Bottom of the lowest band, from local energies, in a rectangular lattice with plane group p2mg

A particle in the infinite continuum has H = −∇² + V, where

V = C₁ − 1.5 C₂
C₁ = cos y
C₂ = sin x sin y

The coordinates are the phases bᵢ·r of the cell's reciprocal basis, so ∇² = ∂x² + 0.75∂y², with energies in units of ħ²b₁²/2m. Reciprocal vectors G = (h, j) have integer entries, and |G|² = h² + 0.75j². Bound the least energy E₀, which is measured from V's mean.

Bounds are rounded outwards (lower ones down, upper ones up). Percentages come from the printed numbers.

Term by term V ≥ −(1×1 + 1.5×1) = −2.5, and subdividing the cell proves V ≥ v = −1.81. To improve on E₀ ≥ −1.81, write H = (∇ + ∇S)†·(∇ + ∇S) + ε, with S real and periodic. Here ε = V + ∇²S − |∇S|² is the local energy of exp(−S). The first term is nonnegative and annihilates exp(−S), so min ε ≤ E₀ ≤ max ε (Barta).

Build S from C₁ and C₂. Each symmetrized wave C below has −∇²C = tC, so its coefficient in ∇Cᵢ·∇Cⱼ is that in CᵢCⱼ times (tᵢ + tⱼ − t)/2.

wave | t | size at most
C₁ | 0.75 | 1
C₂ | 1.75 | 1
C₃ = cos 2y | 3 | 1
C₄ = cos 2x | 4 | 1
C₅ = sin x sin 2y | 4 | 1
C₆ = cos 2x cos 2y | 7 | 1

C₁² = 1/2 + (1/2) C₃, so |∇C₁|² = 3/8 − (3/8) C₃
C₁C₂ = (1/2) C₅, so ∇C₁·∇C₂ = −(3/8) C₅
C₂² = 1/4 − (1/4) C₃ − (1/4) C₄ + (1/4) C₆, so |∇C₂|² = 7/16 − (1/16) C₃ + (1/16) C₄ − (7/16) C₆

For S = s₁C₁ + s₂C₂, ε has mean −0.375 s₁² − 0.4375 s₂², and its terms include C₁ times 1 − 0.75 s₁ and C₂ times −1.5 − 1.75 s₂.

The coefficients 4/3 and −6/7 would make ∇²S cancel V. Tuned for a term-by-term estimate, S = 0.076 C₁ − 0.85 C₂ gives
ε = −0.31825975 + 0.943 C₁ − 0.0125 C₂ + 0.04732225 C₃ − 0.04515625 C₄ − 0.04845 C₅ + 0.31609375 C₆.
The waves add up to at most 1.4126 in size, so E₀ ≥ −1.731.

Tuned for the true minimum, S = 0.59 C₁ − 0.57 C₂ gives
ε = −0.27268125 + 0.5575 C₁ − 0.5025 C₂ + 0.15084375 C₃ − 0.02030625 C₄ − 0.252225 C₅ + 0.14214375 C₆.
At (π/2, π), ε ≈ −0.801, and subdivision proves −0.804 ≤ ε ≤ 0.76 everywhere.

Since min ε is concave in S, it can be maximized numerically, and then proved by subdivision. The listed waves join S in order of their terms' sizes in the last ε above. The shortfall is measured from the upper end of −0.647079 ≤ E₀ ≤ −0.647078, which Ritz's method and a Schur complement give in 501 fully symmetric functions (the ground state is positive, so it has that symmetry).

waves in S | rounded coefficients of C₁, C₂ | E₀ ≥ | relative shortfall | time
C₁ and C₂ | 0.59, −0.57 | −0.803 | 24% | 25 ms
+ C₃, C₅ | 0.73, −0.60 | −0.785 | 21% | 38 ms
+ C₄, C₆ | 0.77, −0.69 | −0.686 | 6.0% | 46 ms
+ 6 more from the previous row's ε | 0.86, −0.74 | −0.660 | 2.0% | 0.1 s
+ 12 more from the previous row's ε | 0.93, −0.77 | −0.6497 | 0.41% | 0.5 s
+ 24 more from the previous row's ε | 0.95, −0.78 | −0.64736 | 0.044% | 3.0 s

Add one wave to C₁ and C₂ and optimize again. C₃ with a rounded coefficient of 0.013 gives E₀ ≥ −0.797 (removing 3.8% of the shortfall) and C₆ with 0.010 gives −0.779 (15%). C₄ and C₅ each remove little or nothing.

Second-order perturbation theory gives −1²×(1/2)/0.75 − 1.5²×(1/4)/1.75 ≈ −0.9881, which is provably too low, by about 53% of |E₀|.